Two unequal rooms joined by two doors

The hard box 0 < x < 19, 0 < y < 9 has a thin hard wall at x = 11, open for 1 < y < 5 and 6 < y < 7. Bound the lowest levels of the continuum −∇².

Bounds, including those on the lowest level's shift, are rounded outwards (lower ones down, upper ones up). Gaps, percentages and the shift come from the printed numbers.

Without the wall, the first levels are 442π²/29241 = 0.1492 and 685π²/29241 = 0.2312. With the doors shut, the first is 202π²/9801 = 0.20341. At energy E, the mode sin qy with q = mπ/9 has κ = √(q² − E), and with unit value at the wall and zero at both ends, its slope drops there by D = κ(coth 11κ + coth 8κ).

Weinstein's method lowers the levels by relaxing ψ = 0 on the wall to the single condition ∫gψ dy = 0. Take g = 1 on (0, 0.75), 7 on (0.75, 1), 12 on (5, 5.25), 5 on (5.25, 5.75), 7 on (5.75, 6), 6 on (7, 7.25) and 1 on (7.25, 9), so that G = ∫g sin qy dy = [1 + 6 cos(3q/4) − 7 cos(q) + 12 cos(5q) − 7 cos(21q/4) + 2 cos(23q/4) − 7 cos(6q) + 6 cos(7q) − 5 cos(29q/4) − cos(9q)]/q. At E = 0.19:

m | κ | D | G | G²/D ≤
1 | 0.2610614i | −1.0923 | 8.8806 | −72.20
2 | 0.5453 | 1.091 | −5.492 | 27.65
3 | 0.9522 | 1.904 | 0.411 | 0.09
4 | 1.3265 | 2.653 | 6.318 | 15.05
5 | 1.690 | 3.380 | 2.7824 | 2.30
6 | 2.0485 | 4.097 | −3.074 | 2.31
7 | 2.4043 | 4.809 | 4.438 | 4.10
8 | 2.7583 | 5.517 | 5.196 | 4.90
9 | 3.111 | 6.222 | −3.292 | 1.75
10 | 3.4633 | 6.927 | 0.361 | 0.02

The later terms add at most 9.47, for a total of at most −4.56. A negative total means that the constraint removes the one level below E, so λ₁ ≥ 0.19. From above, let ψ solve −∇²ψ = Eψ in each room. Across the doors it is piecewise linear, with 0 at the ends and 3 at 1.5, 6 at 3, 4 at 4.5 and 2 at 6.5. Its transform is F = [−6 sin(q) + 4 sin(3q/2) + 10/3 sin(3q) + 20/3 sin(9q/2) − 8 sin(5q) − 4 sin(6q) + 8 sin(13q/2) − 4 sin(7q)]/q². At E = 0.193:

m | κ | D | F | F²D ≤
1 | 0.26675i | −1.436 | 14.083 | −284.8
2 | 0.542575 | 1.0853 | 9.7564 | 103.4
3 | 0.9506 | 1.901 | −0.364 | 0.3
4 | 1.3253 | 2.651 | −5.044 | 67.5
5 | 1.689 | 3.378 | −2.612 | 23.1
6 | 2.048 | 4.096 | 1.185 | 5.8
7 | 2.4036 | 4.807 | −1.309 | 8.3
8 | 2.758 | 5.516 | −1.892 | 19.8
9 | 3.1107 | 6.221 | 1.081 | 7.3
10 | 3.463 | 6.926 | −0.202 | 0.3

The later terms add at most 40.8, for a total of at most −8.2. This has the sign of ∫|∇ψ|² − Eψ², so λ₁ ≤ 0.193. With several functions of each kind the sums become matrices, whose negative eigenvalues count the levels. The first row below starts afresh, with a constant g on each piece of wall and a single hat function in each door, and later rows subdivide these, most finely near the wall's tips.

functions g, ψ | λ₁ | λ₂ | λ₃ | λ₄ | λ₁'s gap/shift | time
3, 2 | 0.1893 to 0.1955 | 0.2511 to 0.2592 | 0.402 to 0.417 | 0.546 to 0.558 | 52% | 0.1 s
11, 8 | 0.1908 to 0.1922 | 0.2528 to 0.2544 | 0.4052 to 0.4081 | 0.5507 to 0.5528 | 12% | 0.1 s
21, 18 | 0.19125 to 0.19156 | 0.2533 to 0.2537 | 0.4061 to 0.4068 | 0.5512 to 0.5518 | 2.6% | 0.2 s
45, 38 | 0.191374 to 0.191404 | 0.2534 to 0.2536 | 0.4063 to 0.4065 | 0.5514 to 0.5516 | 0.25% | 0.4 s

The shift of λ₁ from the shut room is 0.01200 to 0.01204, and the table divides by the first. That is 22% of what removing the wall would give, with 56% of it open.